A quantum dot of 18 unit cubes in three layers

Layer 1:
· A B · ·
· C D · ·
E F G · ·

Layer 2:
H I J K ·
· L M N O
P · · Q ·

Layer 3:
· · · · ·
· · · · R
· · · · ·

Layers are stacked along z, with x to the right and y up the page. Bound the lowest eigenvalue λ of the continuum −∇² in the union of A to R, with ψ = 0 on its surface. Which shared faces matter most to the lower bound?

Bounds are rounded outwards (lower ones down, upper ones up). Gaps and losses come from the printed bounds.

Enlarging the dot lowers λ, so the enclosing 5×3×3 box gives λ ≥ π²(1/25 + 1/9 + 1/9) ≥ 2.588. The ball of the same volume 18, with a radius just under 1.6258, lies lower too (Faber–Krahn), so λ ≥ π²/1.6258² ≥ 3.733. Along a wall-to-wall chord of length ℓ, the kinetic energy is at least π²/ℓ² per unit probability. Summed over the axis-parallel chords through a point, 1/ℓ² is 1/16 + 1/4 + 1/4 = 9/16 in I, J, L and M; 1/9 + 1/4 + 1/4 = 11/18 in A, B, C and D; 1/16 + 1/9 + 1 = 169/144 in K and N; 1/9 + 1/9 + 1 = 11/9 in F and G; 1/16 + 1/4 + 1 = 21/16 in O; 1/9 + 1/4 + 1 = 49/36 in E; and no less in H, P, Q and R. So λ ≥ 9π²/16 ≥ 5.551.

A plane section, which costs at least its own lowest level (certified separately), can replace two of the chords. Each cube then pays for its section and for the chord normal to it.

normal | sections and their lower bounds | a cheapest cube | λ ≥
x | ACFIL, BDGJM 4.69; KNQ 10.96; EP, OR 12.33; H 19.73 | I: 4.69 + π²/16 | 5.30
y | ABHIJK 4.48; CDLMNOR 4.69; EFGP 9.35; Q 19.73 | A: 4.48 + π²/9 | 5.57
z | HIJKLMNOQ 3.30; ABCDEFG 3.47; P, R 19.73 | I: 3.30 + π²/4 | 5.76

The inscribed 2×2×2 box ABCDIJLM gives λ ≤ 3π²/4 ≤ 7.403. A better trial state mixes the normalized ground states of three boxes, each extended by zero: u₁ on ABCDIJLM (2×2×2, level 7.403), u₂ on ABCDFG (2×3×1, level 13.44) and u₃ on IJKLMN (3×2×1, level 13.44). Where they overlap, (∫uᵢuⱼ, ∫∇uᵢ·∇uⱼ) is (0.486, 2.94) for u₁u₂ and u₁u₃. These are rounded to the safe side, and ψ = 10u₁ + u₂ + u₃ has ∫ψ² ≥ 121.44 and ∫|∇ψ|² ≤ 884.78, so λ ≤ 7.286.

Hersch's method gives each shared face its own number p, and adds p∫ψ² over that face to the energy on one side and −p∫ψ² on the other, which changes nothing in total. Each cube then separates into intervals with these Robin coefficients at their ends (∞ at walls), and λ is at least the lowest cube's level. The table gives each interval's two coefficients and its ground state, with rounded constants and coordinates measured within the cube, and adds up the exact levels, each rounded down.

cube | x ends: ground state | y | z | level ≥
A | (∞, −0.1): sin(1.50x) | (−0.1, ∞): sin(1.50(1−y)) | (∞, −0.2): sin(1.43z) | 2.26 + 2.26 + 2.05 = 6.57
B | (0.1, ∞): sin(1.63(1−x)) | (−0.1, ∞): sin(1.50(1−y)) | (∞, −0.3): sin(1.35z) | 2.66 + 2.26 + 1.82 = 6.74
C | (∞, −0.1): sin(1.50x) | (2.2, 0.1): sin(1.17y + 0.49) | (∞, 0.3): sin(1.74z) | 2.26 + 1.36 + 3.03 = 6.65
D | (0.1, ∞): sin(1.63(1−x)) | (2.4, 0.1): sin(1.19y + 0.46) | (∞, 0): sin(πz/2) | 2.66 + 1.42 + 2.46 = 6.54
E | (∞, −3.1): sinh(3.09x) | (∞, ∞): sin(πy) | (∞, 3.6): sin(2.53z) | −9.54 + 9.86 + 6.39 = 6.71
F | (3.1, −0.1): sin(1.13x + 0.35) | (∞, −2.2): sinh(2.14y) | (∞, ∞): sin(πz) | 1.28 − 4.58 + 9.86 = 6.56
G | (0.1, ∞): sin(1.63(1−x)) | (∞, −2.4): sinh(2.36y) | (∞, ∞): sin(πz) | 2.66 − 5.56 + 9.86 = 6.96
H | (∞, −3.6): sinh(3.59x) | (∞, ∞): sin(πy) | (∞, ∞): sin(πz) | −12.93 + 9.86 + 9.86 = 6.79
I | (3.6, −0.2): sin(1.09x + 0.30) | (0.1, ∞): sin(1.63(1−y)) | (0.2, ∞): sin(1.69(1−z)) | 1.19 + 2.66 + 2.85 = 6.70
J | (0.2, 2.4): sin(1.25(1−x) + 0.48) | (−0.2, ∞): sin(1.43(1−y)) | (0.3, ∞): sin(1.74(1−z)) | 1.56 + 2.05 + 3.03 = 6.64
K | (−2.4, ∞): sinh(2.36(1−x)) | (−0.1, ∞): sin(1.50(1−y)) | (∞, ∞): sin(πz) | −5.56 + 2.26 + 9.86 = 6.56
L | (∞, 0): sin(πx/2) | (∞, −0.1): sin(1.50y) | (−0.3, ∞): sin(1.35(1−z)) | 2.46 + 2.26 + 1.82 = 6.54
M | (0, 2.2): cos(1.11x) | (∞, 0.2): sin(1.69y) | (0, ∞): cos(πz/2) | 1.22 + 2.85 + 2.46 = 6.53
N | (−2.2, 3.1): sinh(2.19(1−x) + 0.88) | (3.6, 0.1): sin(1.30y + 0.35) | (∞, ∞): sin(πz) | −4.80 + 1.69 + 9.86 = 6.75
O | (−3.1, ∞): sinh(3.09(1−x)) | (∞, ∞): sin(πy) | (∞, 3.6): sin(2.53z) | −9.54 + 9.86 + 6.39 = 6.71
P | (∞, ∞): sin(πx) | (∞, ∞): sin(πy) | (−3.6, ∞): sinh(3.59(1−z)) | 9.86 + 9.86 − 12.93 = 6.79
Q | (∞, ∞): sin(πx) | (∞, −3.6): sinh(3.59y) | (∞, ∞): sin(πz) | 9.86 − 12.93 + 9.86 = 6.79
R | (∞, ∞): sin(πx) | (∞, ∞): sin(πy) | (−3.6, ∞): sinh(3.59(1−z)) | 9.86 + 9.86 − 12.93 = 6.79

Hence λ ≥ 6.53, set by M, which beats the planes' 5.76. Subdividing tightens this. Each row below uses the optimal p on its grid for the lower bound, and Rayleigh–Ritz with piecewise triquadratic functions for the upper one. Graded parts grow as 1:3:5 from both ends.

parts per side | numbers p | functions | lower | upper | gap/upper | time
1 | 24 | 51 | 6.62 | 7.03 | 5.8% | 10 ms
2 equal | 312 | 727 | 6.73 | 6.94 | 3.0% | 60 ms
4 equal | 2976 | 7407 | 6.821 | 6.915 | 1.4% | 0.8 s
4 graded | 2976 | 7407 | 6.845 | 6.910 | 0.94% | 0.8 s
6 graded | 10584 | 26951 | 6.872 | 6.906 | 0.49% | 6.1 s

The undivided cubes give 6.625 with optimal p. Here one face at a time is held at p = 0, a plain Neumann cut, and the others are re-optimized.

face | size of its best p | λ ≥ | loss
D–G | 2.48 | 6.410 | 0.215
M–N | 2.23 | 6.428 | 0.197
H–I | 3.63 | 6.440 | 0.185
J–K | 2.40 | 6.443 | 0.182
C–F | 2.18 | 6.449 | 0.176
B–J | 0.33 | 6.600 | 0.025
C–L | 0.31 | 6.602 | 0.023
N–Q | 3.63 | 6.607 | 0.018
E–F | 3.12 | 6.612 | 0.013
J–M | 0.19 | 6.615 | 0.010
A–I | 0.18 | 6.619 | 0.006
C–D | 0.12 | 6.621 | 0.004
B–D | 0.13 | 6.622 | 0.003
I–J | 0.13 | 6.623 | 0.002

No other face costs more than the last row. The largest p, 3.63 at E–P (tied with three others), isn't the most needed: its two cubes hold <0.1% of the best trial state, and those of D–G hold 15%.